Blume–Capel model on the body-centred tetragonal lattice, with J₁, J₂, J₃, h and D

The infinite body-centred tetragonal lattice consists of the integer points (x, y, z) with all three coordinates even or all odd, with metric R² = x² + y² + 3z². Each site has a spin S = 0 or ±1, and H = Σ J SᵢSⱼ + Σ D Sᵢ² − Σ h Sᵢ, counting each pair once, with couplings labelled by symmetry class.

class | R² | example | pairs per site
1 | 4 | (0,0,0) to (2,0,0) | 2
2 | 5 | (0,0,0) to (1,1,1) | 4
3 | 8 | (0,0,0) to (2,2,0) | 2

Bound the ground-state energy per site, E₀, for (J₁, J₂, J₃, h, D) = (5, −2, 4, 26, 7), (10, 7, 3, 49, 21), (20, 17, 8, 238, 18) and (4, 1, 2, 6, 1).

With spatial averages M = ⟨S⟩, Q = ⟨S²⟩ and C = ⟨SᵢSⱼ⟩, the energy per site is E = 2J₁C₁ + 4J₂C₂ + 2J₃C₃ − hM + DQ. An inequality that holds in every state of a small cluster can be averaged over all the cluster's symmetry images. That makes it a linear constraint on these moments in any configuration, periodic or not. Below, a, b, c, … are the values on a cluster's sites, in order, and brackets give the classes of their pairs. Each step adds a constraint that the last optimum violates, and minimizes E again. The steps were picked from a wider search, with the final certificate known.

For (5, −2, 4, 26, 7), E = −26M + 7Q + 10C₁ − 8C₂ + 8C₃. Term by term, E ≥ −52 at the moments (M, Q, C₁, C₂, C₃) = (1, 0, −1, 1, −1).
On the site a (0,0,0), the integer N = a has ⟨N⟩ = M and ⟨N²⟩ = Q, so N(N−1) ≥ 0 gives L₁ = −M + Q ≥ 0. It was −1 at the last optimum; now linear programming gives E ≥ −45 at (1, 1, −1, 1, −1).
On (0,0,0), (2,2,0) [in class 3], (a+b−1)(a+b−2) ≥ 0 gives L₂ = 1 − 3M + Q + C₃ ≥ 0. It was −2; now E ≥ −29 at (1, 1, −1, 1, 1).
On (0,0,0), (2,0,0) [in class 1], (a+b)(a+b−1) ≥ 0 gives L₃ = −M + Q + C₁ ≥ 0. It was −1; now E ≥ −73/3 at (1/3, 1, −2/3, 1, −1).
On the sites of L₂, (a+b)(a+b−1) ≥ 0 gives L₄ = −M + Q + C₃ ≥ 0. It was −1/3; now E ≥ −23 at (1/2, 1, −1/2, 1, −1/2).
On the sites of L₂, −a − b + ab ≥ −1 in all 3² states, so L₅ = 1 − 2M + C₃ ≥ 0. It was −1/2; now E ≥ −19 at (1, 1, 0, 1, 1).
On the square a (0,0,0), b (2,0,0), c (0,2,0), d (2,2,0) [ab, ac, bd, cd in class 1; ad, bc in 3], N = a+b+c+d has ⟨N⟩ = 4M and ⟨N²⟩ = 4Q + 8C₁ + 4C₃, so (N−2)(N−3) ≥ 0 gives L₆ = 3 − 10M + 2Q + 4C₁ + 2C₃ ≥ 0. It was −3; now E ≥ −133/8 at (−1/8, 7/8, −1, 1, −1).
On (0,0,0), (2,2,0), (1,1,1) [ac, bc in 2; ab in 3], (a+b−c)(a+b−c−1) ≥ 0 gives L₇ = −M + 3Q − 4C₂ + 2C₃ ≥ 0. It was −13/4; now E ≥ −59/5 at (2/5, 1, −3/5, 1, 7/10).
On a (0,0,0), b (2,0,0), c (0,2,0), d (2,2,0), e (1,1,1) [ab, ac, bd, cd in 1; ae, be, ce, de in 2; ad, bc in 3], N = a+b+c+d−e has ⟨N⟩ = 3M and ⟨N²⟩ = 5Q + 8C₁ − 8C₂ + 4C₃, so (N−2)(N−3) ≥ 0 gives L₈ = 6 − 15M + 5Q + 8C₁ − 8C₂ + 4C₃ ≥ 0. It was −5; now E ≥ −59/6 at (2/3, 2/3, 5/12, 1/2, 1/3).
The certificate is E + 59/6 = (1/6)L₁ + (7/3)L₅ + (5/6)L₆ + (1/3)L₇ + (5/6)L₈, in which no term is negative. From above, a search of periodic cells suggests S = 0 where 5x − y ≡ 0, 2, 6, 20 mod 24; otherwise S = +1 (12-site cell). Per cell SᵢSⱼ sums to 10 over 24, 24 over 48 and 8 over 24 pairs, which matches the optimum, so E₀ = −59/6.
Relative to the ordering energy (a uniformly random configuration’s energy minus this one’s), 14/3 + 59/6 = 29/2, the gap went 291%, 243%, 132%, 100%, 91%, 63%, 47%, 14%, 0, and dropping one constraint reopens it to 6.0% (L₅), 8.0% (L₆), 1.1% (L₇) or 14% (L₈). Dropping just L₁ costs nothing. As M = 2/3 − (5/6)L₁ − (2/3)L₅ + (1/3)L₆ + (1/3)L₇ − (1/6)L₈, any configuration within ε of E₀ has 2/3 − 5ε ≤ M ≤ 2/3 + ε.

For (10, 7, 3, 49, 21), E = −49M + 21Q + 20C₁ + 28C₂ + 6C₃. With L₁ to L₈, E ≥ −79/2 at (5/8, 5/8, 0, −1, 1).
On (0,0,0), (1,1,1) [in class 2], (a+b)(a+b−1) ≥ 0 gives L₉ = −M + Q + C₂ ≥ 0. It was −1; now E ≥ −30 at (0, 1, −1, −1, −1/2).
On the tetrahedron a (0,0,0), b (2,0,0), c (1,−1,1), d (1,1,1) [ab, cd in 1; ac, ad, bc, bd in 2], N = a+b+c+d has ⟨N⟩ = 4M and ⟨N²⟩ = 4Q + 4C₁ + 8C₂, so (N−1)(N−2) ≥ 0 gives L₁₀ = 1 − 6M + 2Q + 2C₁ + 4C₂ ≥ 0. It was −3; now E ≥ −12 at (−1/8, 7/8, −1, −3/8, −1).
On the sites of L₈, N = a+b+c+d+e has ⟨N⟩ = 5M and ⟨N²⟩ = 5Q + 8C₁ + 8C₂ + 4C₃, so (N−1)(N−2) ≥ 0 gives L₁₁ = 2 − 15M + 5Q + 8C₁ + 8C₂ + 4C₃ ≥ 0. It was −27/4; now E ≥ −25/4 at (1/4, 1/4, 0, 0, 1/8).
The certificate is E + 25/4 = (5/2)L₁ + (3/2)L₃ + 3L₉ + (13/4)L₁₀ + (3/2)L₁₁. Take S = +1 where 3x − y ≡ 0 mod 8; otherwise S = 0 (4-site cell). Per cell SᵢSⱼ sums to 0 over 8, 0 over 16 and 1 over 8 pairs, which matches the optimum, so E₀ = −25/4.
Relative to the ordering energy, 14 + 25/4 = 81/4, the gap went 164%, 117%, 28%, 0, and dropping one constraint reopens it to 1.2% (L₁), 3.7% (L₃), 3.7% (L₉), 26% (L₁₀) or 28% (L₁₁). For general couplings the multipliers are (J₃ + 2h − 4J₁ − 8J₂)/2 on L₁, (4J₁ − 3J₃ − h + D)/2 on L₃, 4J₂ + J₃ − h + D on L₉, (h − 5J₃ − D)/4 on L₁₀ and J₃/2 on L₁₁. Varying J₂ alone, the proof holds for 25/4 ≤ J₂ ≤ 61/8. Below 25/4 the structure is beaten by S = +1 where x + y + z ≡ 0 mod 3; otherwise S = 0 (3-site cell), with moments (1/3, 1/3, 0, 1/12, 1/6).

For (20, 17, 8, 238, 18), E = −238M + 18Q + 40C₁ + 68C₂ + 16C₃. With L₁ to L₁₁, E ≥ −297/2 at (1, 1, 3/4, 3/8, 1).
On the sites of L₉, −a − b + ab ≥ −1 in all 3² states, so L₁₂ = 1 − 2M + C₂ ≥ 0. It was −5/8; now E ≥ −1162/11 at (9/11, 1, 13/44, 7/11, 1).
On the sites of L₃, −a − b + ab ≥ −1 in all 3² states, so L₁₃ = 1 − 2M + C₁ ≥ 0. It was −15/44; now E ≥ −103 at (3/4, 3/4, 1/2, 1/2, 1/2).
On the sites of L₈, N = a+b+c+d+e has ⟨N⟩ = 5M and ⟨N²⟩ = 5Q + 8C₁ + 8C₂ + 4C₃, so (N−3)(N−4) ≥ 0 gives L₁₄ = 12 − 35M + 5Q + 8C₁ + 8C₂ + 4C₃ ≥ 0. It was −1/2; now E ≥ −508/5 at (4/5, 4/5, 3/5, 3/5, 3/5).
The certificate is E + 508/5 = 4L₁ + (24/5)L₅ + (228/5)L₁₂ + (88/5)L₁₃ + (14/5)L₁₄. Take S = 0 where 2x + y ≡ 0 mod 5; otherwise S = +1 (5-site cell). Per cell SᵢSⱼ sums to 6 over 10, 12 over 20 and 6 over 10 pairs, which matches the optimum, so E₀ = −508/5.
Relative to the ordering energy, 12 + 508/5 = 568/5, the gap went 41%, 3.6%, 1.2%, 0, and dropping one constraint reopens it to 0.16% (L₅), 19% (L₁₂), 2.8% (L₁₃) or 1.2% (L₁₄). Dropping just L₁ costs nothing. For general couplings the multipliers are (h + D − 4J₁ − 8J₂ − 4J₃)/2 on L₁, (2J₃ + 2h − 8J₁ − 16J₂ − 2D)/5 on L₅, (4h − 16J₁ − 12J₂ − 16J₃ − 4D)/5 on L₁₂, (4h − 6J₁ − 32J₂ − 16J₃ − 4D)/5 on L₁₃ and (4J₁ + 8J₂ + 4J₃ − h + D)/10 on L₁₄. Varying h alone, the proof holds for 230 ≤ h ≤ 266. Below 230 the structure is beaten by S = −1 where 2x + y ≡ 0 mod 5; otherwise S = +1 (5-site cell), with moments (3/5, 1, 1/5, 1/5, 1/5). Above 266 it is beaten by S = +1 everywhere, with moments (1, 1, 1, 1, 1).

For (4, 1, 2, 6, 1), E = −6M + Q + 8C₁ + 4C₂ + 4C₃. With L₁ to L₁₄, E ≥ −49/5 at (−13/15, 1, −1, −1, −1).
On the square a (0,0,0), b (2,0,0), c (0,2,0), d (2,2,0), add these lines, whose means follow the arrows:
  −(a + b + c + d) → −4M
  ab + ac + bd + cd → 4C₁
  ad + bc → 2C₃
Over 3⁴ states the least sum is −2, so L₁₅ = 1 − 2M + 2C₁ + C₃ ≥ 0. It was −4/15; now E ≥ −47/5 at (−1, 3/5, −1, −1, −1).
On the sites of L₈, N = a+b+c+d+e has ⟨N⟩ = 5M and ⟨N²⟩ = 5Q + 8C₁ + 8C₂ + 4C₃, so N(N−1) ≥ 0 gives L₁₆ = −5M + 5Q + 8C₁ + 8C₂ + 4C₃ ≥ 0. It was −12; now E ≥ −4 at (−1, 1, −1, 1/4, −1).
On a (0,0,0), b (2,0,0), c (0,2,0), d (2,2,0), e (1,1,1), add:
  ab + ac + bd + cd → 4C₁
  ae + be + ce + de → 4C₂
  ad + bc → 2C₃
Over 3⁵ states the least sum is −2, so L₁₇ = 1 + 2C₁ + 2C₂ + C₃ ≥ 0. It was −3/2; now E ≥ −17/5 at (1/5, 1, −1/2, −1/5, 2/5).
The certificate is E + 17/5 = 2L₁₅ + (2/5)L₁₆ + (2/5)L₁₇ + (1 − Q). Take S = −1 where 2x + y ≡ 0, 1 mod 5; otherwise S = +1 (5-site cell). Per cell SᵢSⱼ sums to −2 over 10, −4 over 20 and −2 over 10 pairs, and the moments are (1/5, 1, −1/5, −1/5, −1/5), so E₀ = −17/5.
Relative to the ordering energy, 2/3 + 17/5 = 61/15, the gap went 157%, 148%, 15%, 0, and dropping one constraint reopens it to 44% (L₁₅), 5.5% (L₁₆) or 15% (L₁₇). The simpler choice of S = −1 where x − z ≡ 0 mod 4; otherwise S = +1 (2-site cell) has moments (0, 1, 0, 0, −1), so the certificate's nonzero term is L₁₆ = 1, and it lies (2/5)·1 = 2/5 above the lower bound.

The searches whose results were kept took 0.8 s.